An off-centre donor in a flat parabolic wire

The confinement has ω_x = 0.5. In effective atomic units and without spin, H = ½p² + 0.125(x − 2)² − 1/r. Enclose E, the lowest level with odd parity under y → −y, in the 2D continuum.

Bounds, including intermediate ones, are rounded outwards (lower ones down, upper ones up). Gaps and percentages come from the printed numbers.

Expanded, H = H₀ − 1/r with H₀ = ½p² + 0.125x² − ½x + 0.5. Its normal modes have Ω = 0.5 along x, and motion along y is free. So its spectrum in the sector starts at E₀ = 0.25.

Dropping the harmonic terms leaves the Coulomb level n = 3/2, so E ≥ −2/9. Giving 0.42p² to the attraction puts its level n = 3/2 at −(2/9)/0.84. Then H₀ − 0.42p² starts at 0.25·√0.16 ≥ 0.1000. Together, E ≥ −0.1646. From above, the trial function r e^(−λr) with n, abs(m) = 3/2, 1 has ⟨H⟩ = 0.5λ² − (2/3)λ + 0.5 + (5/32)/λ², and λ = 0.99 gives E ≤ 0.4895.

To prove E ≥ ε, show that H − ε has no negative eigenvalue. For a share t of the kinetic energy, write H − ε = [t(p² + λ²)/2 − 1/r] + W. The bracket is diagonal in the Sturmians, which are Coulomb functions with the common exponent λ and ⟨1/r⟩ = 1. Its entries are tλn − 1, with n = radial nodes + |m| + ½, so only the first few are negative. If W ≥ 0, then W ≥ WP(PWP)⁻¹PW for any projector P (Aronszajn), and with P on a few Sturmians that leaves a finite matrix. For one function φ, with w = ⟨s, Wφ⟩ on each Sturmian s, the determinant changes sign, so that one negative eigenvalue is lifted, if ⟨φ, Wφ⟩ + Σw²/(tλn − 1) < 0. Sturmians left out of a table have w = 0.

Take t = 0.62, λ = 0.9 and ε = −0.1. Then H₀ − 0.31p² starts at 0.25·√0.38 ≥ 0.15411. That is at least ε + tλ²/2 = 0.1511, so W ≥ 0. For the single Sturmian φ with n, abs(m) = 3/2, 1,
  Wφ = [0.513/r + 0.195 + 0.125x² − ½x]φ.
The table has each operator's element between s and φ at λ = 1. By scaling, w is their sum with the weights 0.195/0.9 ≈ 0.216667, 0.125/0.9³ ≈ 0.171468 and −0.5/0.9² ≈ −0.617284, plus 0.513 for s = φ.
s (n, abs(m)) | overlap | x² | x | w | tλn − 1 | w²/(tλn − 1)
3/2, 1 | 3/2 | 15/8 | 0 | 1.1595 | −0.163 | −8.2481
5/2, 1 | −√3/2 | −15√3/8 | 0 | −0.74450 | 0.395 | 1.4032
5/2, 2 | 0 | 0 | 5√3/4 | −1.3365 | 0.395 | 4.5221
7/2, 1 | 0 | 15√6/16 | 0 | 0.39376 | 0.953 | 0.16269
7/2, 2 | 0 | 0 | −√15/4 | 0.59768 | 0.953 | 0.37484
7/2, 3 | 0 | 21√10/16 | 0 | 0.71168 | 0.953 | 0.53147
9/2, 1 | 0 | −3√10/16 | 0 | −0.10167 | 1.511 | 0.00684
9/2, 3 | 0 | −3√70/16 | 0 | −0.26899 | 1.511 | 0.047886
The last column and ⟨φ, Wφ⟩ = 1.1595 add up to −0.040 < 0. That lifts the bracket's only negative entry, so E ≥ −0.1.

A mixture φ = Σ c·s does better, at t = 0.5, λ = 0.9 and ε = −0.039. Then H₀ − 0.25p² starts at 0.25·√0.5 ≥ 0.17677. That covers ε + tλ²/2 = 0.1635. With ⟨X⟩ for ⟨s, Xφ⟩ at λ = 0.9,
  w = ⟨s, Wφ⟩ = 0.45·n·c + 0.134⟨1⟩ + 0.125⟨x²⟩ − 0.5⟨x⟩.
s (n, abs(m)) | c | ⟨1⟩ | ⟨x²⟩ | ⟨x⟩ | w | tλn − 1 | w²/(tλn − 1)
3/2, 1 | 10 | 16.667 | 25.720 | 8.0188 | 8.1890 | −0.325 | −206.34
5/2, 1 | 0 | −9.6225045 | −44.548632 | −13.888889 | 0.086450 | 0.125 | 0.0598
5/2, 2 | 3 | 8.3333 | 54.012 | 26.729 | −2.1213 | 0.125 | 35.999
7/2, 1 | 0 | 0 | 31.5006 | 9.82093 | −0.97289 | 0.575 | 1.6461
7/2, 2 | 0 | −3.72678 | −72.4652 | −11.9537 | −3.5807 | 0.575 | 22.298
7/2, 3 | 0 | 0 | 56.934 | 17.750 | −1.7583 | 0.575 | 5.3767
9/2, 1 | 0 | 0 | −8.13343 | −2.53575 | 0.25120 | 1.025 | 0.0616
9/2, 2 | 0 | 0 | 41.838 | 0 | 5.2298 | 1.025 | 26.684
9/2, 3 | 0 | 0 | −21.5190 | −6.70897 | 0.66461 | 1.025 | 0.431
9/2, 4 | 0 | 0 | 47.440 | 0 | 5.9300 | 1.025 | 34.307
11/2, 2 | 0 | 0 | −9.1298 | 0 | −1.1412 | 1.475 | 0.88294
11/2, 4 | 0 | 0 | −15.813 | 0 | −1.9766 | 1.475 | 2.6488
Here Σ cw = 75.53 and the last column sums to −75.95. Their total is negative, so E ≥ −0.039.

Now P takes all Sturmians with n ≤ N. The upper bound is Rayleigh–Ritz's in the same shells, with its own λ, and both are checked in interval arithmetic.
N | functions | λ | t | lower | upper | gap/binding | seconds, given λ
3/2 | 1 | 0.85 | 0.67 | −0.10 | 0.49 | 2.8 | 0.01
5/2 | 3 | 1.1 | 0.35 | −0.017 | 0.117 | 0.63 | 0.01
7/2 | 6 | 0.9 | 0.44 | 0.005 | 0.083 | 0.37 | 0.01
11/2 | 15 | 1 | 0.355 | 0.022 | 0.050 | 0.13 | 0.02
15/2 | 28 | 1 | 0.34 | 0.0309 | 0.0411 | 0.048 | 0.02
21/2 | 55 | 1.5 | 0.17 | 0.0365 | 0.03889 | 0.011 | 0.02
29/2 | 105 | 2 | 0.099 | 0.03805 | 0.038280 | 0.0011 | 0.03
41/2 | 210 | 2 | 0.099 | 0.0382181 | 0.0382269 | 4.2e-5 | 0.08
57/2 | 406 | 2 | 0.099 | 0.03822541 | 0.03822561 | 9.4e-7 | 0.3
The binding energy obeys 0.21177439 ≤ E₀ − E ≤ 0.21177459, and relative gaps use its lower end. The earlier lower bounds fall short of the best upper one by 123% (free atom), 95.8% (shared kinetic energy), 65% (one-function projection) and 36% (mixture).

Perturbation theory from −2/9 adds 0.8515625 at first order, and −0.8829 (|m| = 1), −4455/1024 (|m| = 2) and −1.119 (|m| = 3) at second order. Its total, −5.72, is below the best lower bound by 2720% of the binding energy.

Keeping only the lowest angular momenta, at N = 41/2 and the same λ, with t searched afresh:
max abs(m) | its weight in ψ at N = 57/2 (uncertified) | lower | upper
1 | 0.5857 | −0.20 | 0.48
2 | 0.3390 | −0.07 | 0.100
3 | 0.0147 | −0.006 | 0.074
4 | 0.0446 | 0.002 | 0.057
5 | 0.0065 | 0.026 | 0.0458

The best Ritz function's moments (uncertified), with the first trial's in brackets, are ⟨1/r⟩ ≈ 0.338 (0.660), ⟨x²⟩ ≈ 4.01 (1.28), ⟨y²⟩ ≈ 11.6 (3.83) and ⟨x⟩ ≈ 1.73 (0).

Varying the offset, which leaves E₀ the same:
offset | binding at least | at most
0.2 | 0.31999 | 0.32001
1.2 | 0.27094 | 0.27095
2 | 0.21177 | 0.21178
2.6 | 0.17655 | 0.17657

The sector's lowest level of H + gx is concave in g, and its slope is the mean ⟨x⟩. So the chords between lower bounds at ±g and E ≤ 0.03822561 enclose that mean.
g | lower at g | lower at −g | mean ≥ | ≤
0.1 | 0.18920728 | −0.15703820 | 1.50 | 1.96
0.01 | 0.05528472 | 0.02072099 | 1.705 | 1.751
0.002 | 0.04167282 | 0.03476019 | 1.7236 | 1.7328